A donor in a parabolic well

The confinement has ω_z = 0.5. In effective atomic units and without spin, H = ½p² + 0.125z² − 1/r. Enclose E, the lowest level with L_z = m = 1 and odd parity under z → −z, in the 3D continuum.

Bounds, including intermediate ones, are rounded outwards (lower ones down, upper ones up). Gaps and percentages come from the printed numbers.

Expanded, H = H₀ − 1/r with H₀ = ½p² + 0.125z². Its spectrum in the sector starts at E₀ = 1.5·0.5 = 0.75.

Dropping the harmonic terms leaves the Coulomb level n = 3, so E ≥ −1/18. Giving 0.17p² to the attraction puts its level n = 3 at −(1/18)/0.34. Then H₀ − 0.17p² starts at 0.75·√0.66 ≥ 0.6093. Together, E ≥ 0.4459. From above, the trial function r² e^(−λr) with nℓ = 3d has ⟨H⟩ = 0.5λ² − (1/3)λ + 0.75/λ², and λ = 1.2 gives E ≤ 0.8409.

To prove E ≥ ε, show that H − ε has no negative eigenvalue. For a share t of the kinetic energy, write H − ε = [t(p² + λ²)/2 − 1/r] + W. The bracket is diagonal in the Sturmians, which are Coulomb functions with the common exponent λ and ⟨1/r⟩ = 1. Its entries are tλn − 1, with n = radial nodes + ℓ + 1, so only the first few are negative. If W ≥ 0, then W ≥ WP(PWP)⁻¹PW for any projector P (Aronszajn), and with P on a few Sturmians that leaves a finite matrix. For one function φ, with w = ⟨s, Wφ⟩ on each Sturmian s, the determinant changes sign, so that one negative eigenvalue is lifted, if ⟨φ, Wφ⟩ + Σw²/(tλn − 1) < 0. Sturmians left out of a table have w = 0.

Take t = 0.21, λ = 1.3 and ε = 0.48. Then H₀ − 0.105p² starts at 0.75·√0.79 ≥ 0.66661. That is at least ε + tλ²/2 = 0.65745, so W ≥ 0. For the single Sturmian φ with nℓ = 3d,
  Wφ = [3.081/r − 1.325 + 0.125z²]φ.
The table has each operator's element between s and φ at λ = 1. By scaling, w is their sum with the weights −1.325/1.3 ≈ −1.019231 and 0.125/1.3³ ≈ 0.05689577, plus 3.081 for s = φ.
s (nℓ) | overlap | z² | w | tλn − 1 | w²/(tλn − 1)
3d | 3 | 18 | 1.047 | −0.181 | −6.056
4d | −√6/2 | −9√6 | −0.005993 | 0.092 | 3.9e-4
5d | 0 | 18√21/7 | 0.6704 | 0.365 | 1.231
5g | 0 | 30√14/7 | 0.9124 | 0.365 | 2.281
6d | 0 | −9√14/14 | −0.1369 | 0.638 | 0.02938
6g | 0 | −6√35/7 | −0.2885 | 0.638 | 0.1305
The last column and ⟨φ, Wφ⟩ = 1.047 add up to −1.3 < 0. That lifts the bracket's only negative entry, so E ≥ 0.48.

Now P takes all Sturmians with n ≤ N. The upper bound is Rayleigh–Ritz's in the same shells, with its own λ, and both are checked in interval arithmetic.
N | functions | λ | t | lower | upper | gap/binding | seconds, given λ
3 | 1 | 1.3 | 0.21 | 0.48 | 0.85 | 2.4 | 0.01
4 | 2 | 1.1 | 0.24 | 0.508 | 0.80 | 1.9 | 0.008
5 | 4 | 1.4 | 0.16 | 0.530 | 0.677 | 0.97 | 0.009
7 | 9 | 1.4 | 0.14 | 0.553 | 0.630 | 0.51 | 0.009
9 | 16 | 1.2 | 0.16 | 0.572 | 0.614 | 0.28 | 0.01
12 | 30 | 1.5 | 0.106 | 0.588 | 0.6045 | 0.11 | 0.01
16 | 56 | 1.5 | 0.1 | 0.5951 | 0.6001 | 0.033 | 0.01
22 | 110 | 2 | 0.063 | 0.59855 | 0.599038 | 0.0032 | 0.03
30 | 210 | 2 | 0.063 | 0.598918 | 0.5989439 | 1.7e-4 | 0.06
42 | 420 | 2.5 | 0.043 | 0.59893972 | 0.598940106 | 2.6e-6 | 0.3
53 | 676 | 2.5 | 0.043 | 0.5989400667 | 0.5989400731 | 4.2e-8 | 0.8
The binding energy obeys 0.1510599269 ≤ E₀ − E ≤ 0.1510599333, and relative gaps use its lower end. The earlier lower bounds fall short of the best upper one by 433% (free atom), 101% (shared kinetic energy) and 79% (one-function projection).

Keeping only the lowest angular momenta, at N = 30 and the same λ, with t searched afresh:
max ℓ | its weight in ψ at N = 53 (uncertified) | lower | upper
2 | 0.5828 | 0.48 | 0.79
4 | 0.2661 | 0.535 | 0.665
6 | 0.0981 | 0.561 | 0.627
8 | 0.0344 | 0.577 | 0.611
10 | 0.0120 | 0.587 | 0.6044

The best Ritz function's moments (uncertified), with the first trial's in brackets, are ⟨1/r⟩ ≈ 0.250 (0.400), ⟨x² + y²⟩ ≈ 22.7 (5.56) and ⟨z²⟩ ≈ 2.90 (4.17).

Varying a factor on the confining frequencies:
factor | E₀ | binding at least | at most
0.3 | 0.225 | 0.11956 | 0.11957
0.7 | 0.525 | 0.14174 | 0.14175
1 | 0.75 | 0.15105 | 0.15106
1.4 | 1.05 | 0.15962 | 0.15963

The sector's lowest level of H + gz² is concave in g, and its slope is the mean ⟨z²⟩. So the chords between lower bounds at ±g and E ≤ 0.5989400731 enclose that mean.
g | lower at g | lower at −g | mean ≥ | ≤
0.04 | 0.7070572408 | 0.4724234231 | 2.70 | 3.17
0.004 | 0.6104387224 | 0.5872631066 | 2.874 | 2.920
0.0004 | 0.6000978187 | 0.5977805323 | 2.8943 | 2.8989